Choosing moments to bound the energy of an acyclic C₁₂H₁₄ non-Kekulé diradical in the Pariser–Parr–Pople model

The molecule is C₁₂H₁₄, with the SMILES [CH2]C(=C)C(=C)C([CH2])=CC=CC=C. Its 12 carbons, numbered in that order, have one π orbital each, and the 11 bonds are 1–2–3, 4–5, 6–7, 8–9–10–11–12, 2–4, 4–6 and 6–8. The Hamiltonian is H = −t Σ hᵢⱼ + U Σ nᵢ↑nᵢ↓ + Σ Vᵢⱼ(nᵢ − 1)(nⱼ − 1), where hᵢⱼ = Σσ (c†ᵢσ cⱼσ + h.c.) hops along a bond. Here t = 2.4 eV and U = 8 eV. The geometry is idealized as flat, with bonds of 1.4 Å and 120° angles; 1–2–4–6, 2–4–6–8, 4–6–8–9, 6–8–9–10, 8–9–10–11 and 9–10–11–12 are trans. The last sum has each pair of atoms once. At r Å apart, Vᵢⱼ is the screened form U/(2√(1 + 0.6117r²)) rounded to 0.01 eV, which at the shortest distances gives 2.70 eV at 1.40 Å, 1.87 eV at 2.42 Å and 1.66 eV at 2.80 Å.

E₀ is the lowest energy of this finite lattice model with 12 π electrons. Which of 11 families of constraints raise a lower bound on it most cheaply?

Bounds are rounded outwards (lower ones down, upper ones up). Unless stated otherwise, gaps and percentages come from the printed numbers.

The Hückel levels are ±5.235, ±4.224, ±3.394, ±2.159, ±1.390 and 0 (twice) eV, so 12 free electrons leave an open shell, with two in the two orbitals at 0 eV, at a total of −32.80 eV. With the interaction, the best determinant found, with Sᶻ = 1, gives E₀ ≤ −18.654 eV, and a Lanczos vector of spin 1 over 853,776 determinants gives E₀ ≤ −20.547 eV. Their difference, 1.893 eV, serves as the correlation energy.

A ground state makes the matrix ⟨A†B⟩ positive semidefinite for A, B in any list of operators, and has ⟨A†(Σnᵢ − 12)⟩ = 0, so the least ⟨H⟩ under these conditions is a lower bound. The first list has 1, cᵢσ, nᵢ, nᵢ↑nᵢ↓, cᵢ↑cᵢ↓, the spins Sᵢ and their adjoints. Averaging over spin rotations and particle–hole conjugation leaves 311 unknown moments, and the bound is −32.804 eV, which up to rounding is no better than dropping the interaction. No state has the optimal moments found. They make atom 4 empty, single and double with probabilities p₀ = 0.000, p₁ = 1.000 and p₂ = 0.000, for which Cauchy–Schwarz limits √(⟨h₂₄⟩² + ⟨h₄₅⟩² + ⟨h₄₆⟩²) to √(8p₁)(√p₀ + √p₂) = 0.00, yet they have √(0.711² + 1.709² + 0.747²) = 2.00.

At atom 2 the equations of motion are
  [c₂↑, H] = −2.4c₁↑ − 2.4c₃↑ − 2.4c₄↑ + 8n₂↓c₂↑ + φc₂↑,
  [n₂↓c₂↑, H] = 8n₂↓c₂↑ + φn₂↓c₂↑ − 2.4(n₂↓c₁↑ − S⁻₂c₁↓ + c†₁↓c₂↑c₂↓) − 2.4(n₂↓c₃↑ − S⁻₂c₃↓ + c†₃↓c₂↑c₂↓) − 2.4(n₂↓c₄↑ − S⁻₂c₄↓ + c†₄↓c₂↑c₂↓),
where φ = 2.7(n₁ − 1) + 2.7(n₃ − 1) + 2.7(n₄ − 1) + 1.87(n₅ − 1) + … is the potential of the other atoms.
They suggest some of these 11 candidates, each taken together with adjoints, spin-rotated images and i ↔ j:
- Hubbard operators: nᵢ↓cᵢ↑ on the 12 atoms
- bond hops: c†ᵢσ cⱼσ′ on the 11 bonds
- bond pairs: cᵢσ cⱼσ′ on the 11 bonds
- spin-dressed electrons: Sᶻᵢcⱼ↑ + S⁻ᵢcⱼ↓ on the 11 bonds
- pair-dressed holes: c†ⱼ↓cᵢ↑cᵢ↓ on the 11 bonds
- spin-3/2 operators: S⁺ᵢcⱼ↓ on the 11 bonds
- distant spin dressings: Sᶻᵢcₖ↑ + S⁻ᵢcₖ↓ on the 13 pairs i, k two bonds apart
- distant pairs: cᵢσ cₖσ′ on the 13 pairs i, k two bonds apart
- two-site density matrices: ρ ⪰ 0 on the 11 bonds
- three-site density matrices: ρ ⪰ 0 on the 13 connected triples
- stationarity conditions: ⟨[H, A†B]⟩ = 0, true of any eigenstate, for A and B of the form cᵢ↑ or nᵢ↓cᵢ↑

Each round tries every candidate left. The table gives the share of the remaining gap that it closes, and in brackets the moments that it adds. Of those that close at least 2% and a third of the round's largest share, the best per added moment is kept. A row ends when its family is kept. We stop after six rounds. Figures for sets whose bounds aren't printed use unrounded values.

candidate | round 1 | round 2 | round 3 | round 4 | round 5 | round 6
Hubbard operators | 78% (97) | 67% (86)
bond hops | 85% (317) | 78% (317) | 41% (317) | 51% (304)
bond pairs | 47% (110) | 22% (110) | 0% (110) | 1% (97) | 10% (84) | 3% (84)
spin-dressed electrons | 0% (218) | 46% (207) | 45% (317)
pair-dressed holes | 49% (194) | 23% (194) | 9% (304) | 6% (498) | 14% (472) | 9% (420)
spin-3/2 operators | 0% (134) | 8% (123) | <0.1% (123) | 11% (84) | 4% (84) | 0.1% (84)
distant spin dressings | 0% (277) | 11% (277) | 28% (401) | 23% (635) | 30% (609) | 18% (609)
distant pairs | 0% (312) | 5% (312) | 0.4% (286) | 9% (286) | 6% (247) | 0% (247)
two-site density matrices | 35% (11)
three-site density matrices | 69% (479) | 53% (468) | 30% (442) | 32% (377) | 32% (325)
stationarity conditions | 0% (132) | 0% (132) | 0% (132) | 0% (132) | 0% (132) | 0% (132)

round | added | moments | largest block | seconds for the kept set | E₀ ≥ | gap/correlation energy
1 | two-site density matrices | 322 | 13 | 0.6 | −28.559 | 423%
2 | Hubbard operators | 408 | 24 | 0.7 | −23.175 | 139%
3 | spin-dressed electrons | 725 | 46 | 1.5 | −21.989 | 76%
4 | bond hops | 1029 | 46 | 2.2 | −21.251 | 37%
5 | three-site density matrices | 1354 | 46 | 5.1 | −21.025 | 25%
6 | distant spin dressings | 1963 | 72 | 12 | −20.938 | 21%

The spin-dressed electrons work together with the two-site density matrices: they raise the bound by under 0.001 eV in round 1, but by 3.669 eV in round 2. Once the Hubbard operators are in, the gain from bond hops falls from 6.235 eV to 1.083 eV. Leaving one family out of the final set multiplies its gap by 1.00 (two-site density matrices), 1.38 (Hubbard operators), 1.96 (spin-dressed electrons), 2.2 (bond hops), 1.26 (three-site density matrices) and 1.22 (distant spin dressings).

Here are some uncertified moments of the optima found, beside the trial state's. Some spin correlations are left out.

moment | round 1 | round 2 | round 6 | trial state
⟨n₁↑n₁↓⟩ | 0.052 | 0.074 | 0.096 | 0.096
⟨n₂↑n₂↓⟩ | 0.052 | 0.171 | 0.175 | 0.175
⟨n₃↑n₃↓⟩ | 0.052 | 0.073 | 0.096 | 0.095
⟨n₄↑n₄↓⟩ | 0.074 | 0.159 | 0.169 | 0.168
⟨n₅↑n₅↓⟩ | 0.074 | 0.107 | 0.122 | 0.127
⟨h₁₂⟩ | 1.220 | 1.221 | 1.182 | 1.189
⟨h₂₃⟩ | 1.211 | 1.214 | 1.182 | 1.187
⟨h₂₄⟩ | 0.985 | 0.756 | 0.715 | 0.667
⟨h₄₅⟩ | 1.417 | 1.451 | 1.478 | 1.521
⟨h₄₆⟩ | 0.976 | 0.793 | 0.747 | 0.691
⟨S₁·S₂⟩ | – | – | −0.278 | −0.284
⟨S₂·S₃⟩ | – | – | −0.280 | −0.283
⟨S₂·S₄⟩ | – | – | −0.091 | −0.078
⟨S₄·S₅⟩ | – | – | −0.405 | −0.420

The mean occupations per one-electron orbital, each rounded on its own, are:

level | round 1 | round 2 | round 6 | trial state
−5.235 | 1.974 | 1.975 | 1.947 | 1.944
−4.224 | 1.994 | 1.961 | 1.929 | 1.929
−3.394 | 1.980 | 1.938 | 1.912 | 1.903
−2.159 | 1.989 | 1.868 | 1.856 | 1.847
−1.390 | 1.970 | 1.743 | 1.782 | 1.782
0.000 | 1.000 | 1.000 | 1.000 | 1.000
1.390 | 0.030 | 0.257 | 0.218 | 0.218
2.159 | 0.011 | 0.132 | 0.144 | 0.153
3.394 | 0.020 | 0.062 | 0.088 | 0.097
4.224 | 0.006 | 0.039 | 0.071 | 0.072
5.235 | 0.026 | 0.025 | 0.053 | 0.056

With the multipliers checked in interval arithmetic, the families kept give −20.938 ≤ E₀ ≤ −20.547 eV. For the plain Hubbard model on the same graph, in units of t, here is the bracket with the first list and Hubbard operators, and the share of it that one more family closes.

model | Hubbard, U = 1t | Hubbard, U = 2t | Hubbard, U = 4t
E₀ ≤ | −11.106 | −9.043 | −6.214
E₀ ≥ | −11.448 | −9.724 | −7.313
bond hops | 2% | 8% | 13%
bond pairs | 0% | 0% | 0%
spin-dressed electrons | 62% | 60% | 57%
pair-dressed holes | 11% | 9% | 8%
spin-3/2 operators | 0% | 0% | 0%
distant spin dressings | 53% | 45% | 34%
distant pairs | 0% | 0% | 0%
two-site density matrices | 0% | 0% | 0%
three-site density matrices | 30% | 29% | 33%
stationarity conditions | 0% | 0% | 0%